Entropy of multiple bonds with restricted valence on the square lattice

Each edge of the infinite square lattice has a bond order from 0 to 2, and the four orders at a vertex must sum to 0 or 6. All such assignments have weight 1. Bound κ = lim Z^(1/N), where Z sums these weights on a rectangle of N vertices, with the outgoing edges free. The entropy per vertex is ln κ.

Bounds are rounded outwards (lower ones down, upper ones up), and the gaps between them come from the printed numbers.

Let λₙ and μₙ be the growth factors of Z per row on an open strip and on a cylinder, with rows of n vertices. Building Z column by column instead uses a matrix S that is symmetric, because the weights are mirror symmetric. Rayleigh's principle for S, with half of a strip as trial vector, gives κ^(n−m) ≥ λₙ/λₘ for even m < n, and tr Sⁿ gives κⁿ ≤ μₙ for even n (Calkin–Wilf).

Each growth factor is the top eigenvalue of a transfer matrix T, in which a row stands for the n edges that lead to the next. Rows equivalent under spatial symmetry form one class. Entry (i, j) sums the weights of all rows of class j that can follow one of class i. Rows that are forbidden, or that nothing can follow, are left out.

With no vertices a row is one free edge, so λ₀ = 3.
Strip of 1, on 0, 1, 2: T = [1 0 1; 0 1 2; 1 2 3] has the characteristic factor x² − 4x − 2, so λ₁ = 2 + √6 ≈ 4.4495.
Strip of 2, on 00, 01, 02, 11, 12, 22: T = [1 0 0 0 0 1; 0 0 0 0 1 1; 0 0 2 0 1 1; 0 0 0 1 2 2; 0 1 1 1 3 2; 1 2 2 2 4 3] maps (2, 3, 4, 7, 9, 14) to (16, 23, 31, 53, 69, 108), so 53/7 ≤ λ₂ ≤ 16/2. Numerically, λ₂ ≈ 7.6859.
Cylinder of 2, joined both ways round, on 00, 01, 02, 11, 12, 22: T = [1 0 0 0 0 1; 0 0 0 0 1 0; 0 0 1 0 0 0; 0 0 0 1 0 2; 0 1 0 0 2 0; 1 0 0 2 0 3] has the characteristic factor x² − 4x − 2, so μ₂ = 2 + √6 ≈ 4.4495.
Strip of 3, on 000, 001, 002, 010, 011, 012, 020, 021, 022, 101, 102, 111, 112, 121, 122, 202, 212, 222: T = [1 0 0 0 0 0 0 0 0 0 0 0 0 0 0 0 0 1; 0 0 0 0 0 0 0 0 0 0 0 0 0 0 1 0 0 1; 0 0 1 0 0 0 0 0 1 0 0 0 0 0 1 0 0 1; 0 0 0 0 0 0 0 0 0 0 0 0 0 0 0 0 1 0; 0 0 0 0 0 0 0 0 0 0 0 0 1 0 0 0 1 1; 0 0 0 0 0 1 0 0 0 0 0 0 1 0 1 0 1 1; 0 0 0 0 0 0 0 0 2 0 0 0 0 0 0 1 0 0; 0 0 0 0 0 0 0 1 1 0 1 0 0 0 0 1 1 0; 0 0 1 0 0 0 1 1 1 0 1 0 1 0 0 1 1 1; 0 0 0 0 0 0 0 0 0 0 0 0 0 1 2 0 0 1; 0 0 0 0 0 0 0 1 1 0 0 0 0 1 2 0 0 1; 0 0 0 0 0 0 0 0 0 0 0 1 2 0 2 0 1 2; 0 0 0 0 1 1 0 0 1 0 0 1 2 1 3 0 1 2; 0 0 0 0 0 0 0 0 0 1 2 0 2 0 0 1 2 1; 0 1 1 0 0 1 0 0 0 1 2 1 3 0 2 1 2 2; 0 0 0 0 0 0 1 2 2 0 0 0 0 1 2 1 0 1; 0 0 0 1 2 2 0 2 2 0 0 1 2 2 4 0 1 2; 1 2 2 0 2 2 0 0 2 1 2 2 4 1 4 1 2 3] maps (22, 33, 41, 14, 45, 63, 16, 32, 68, 52, 60, 110, 143, 89, 165, 75, 182, 266) to (288, 431, 540, 182, 591, 819, 211, 417, 883, 685, 785, 1440, 1870, 1163, 2149, 976, 2378, 3472), so 883/68 ≤ λ₃ ≤ 211/16. Numerically, λ₃ ≈ 13.055.
Cylinder of 3, on 000, 001, 002, 011, 012, 022, 111, 112, 122, 222: T = [1 0 0 0 0 0 0 0 0 1; 0 0 0 0 0 0 0 0 1 0; 0 0 0 0 0 1 0 0 0 0; 0 0 0 0 0 0 0 1 0 1; 0 0 0 0 1 0 0 0 1 0; 0 0 1 0 0 1 0 1 0 1; 0 0 0 0 0 0 1 0 3 0; 0 0 0 1 0 1 0 2 0 1; 0 1 0 0 2 0 1 0 3 0; 1 0 0 3 0 3 0 3 0 1] has the characteristic factor x⁵ − 5x⁴ − 4x³ + 20x² − 5x − 8, so μ₃ ≈ 5.0602.

Each eigenvalue lies between a Rayleigh quotient and the largest ratio (Tv)ᵢ/vᵢ of a positive vector (Collatz–Wielandt), and what follows uses those enclosures unrounded, or the exact values. The table skips some odd n, takes the best m, and gives the least gap so far in ln κ over the entropy, Δ ≈ 0.55 per vertex.
n | m | κ ≥ | κ ≤ | gap/Δ | time
1 | 0 | 1.4831 | – | – | <0.01 s
2 | 0 | 1.6006 | 2.1094 | 50% | <0.01 s
3 | 2 | 1.6985 | – | 39% | <0.01 s
4 | 2 | 1.7103 | 1.8079 | 10% | <0.01 s
5 | 4 | 1.7241 | – | 8.6% | <0.01 s
6 | 4 | 1.7262 | 1.7629 | 3.8% | 0.01 s
8 | 6 | 1.7305 | 1.7499 | 2.0% | 0.08 s
10 | 8 | 1.7322 | 1.7443 | 1.3% | 0.8 s
12 | 10 | 1.7331 | 1.7414 | 0.87% | 15 s

Parity matters here: μ₃^(1/3) = 1.717 is below κ. The trial vector may also weight the states 0, 1, 2 along each side of the strip: (1, 3, 4) lifts √(λ₂/λ₀) from 1.6006 to 1.7026, and (0, 1, 1) lifts √(λ₄/λ₂) from 1.7103 to 1.7275.

Altogether 0.5499 ≤ ln κ ≤ 0.5547. With activities exp(∓0.2/2) for state 2, μ₁₂ gives κ ≤ 1.5566 and κ ≤ 1.9511. By convexity, with κ ≥ 1.7331, its share ρ of the edges obeys 0.537 ≤ ρ ≤ 0.593.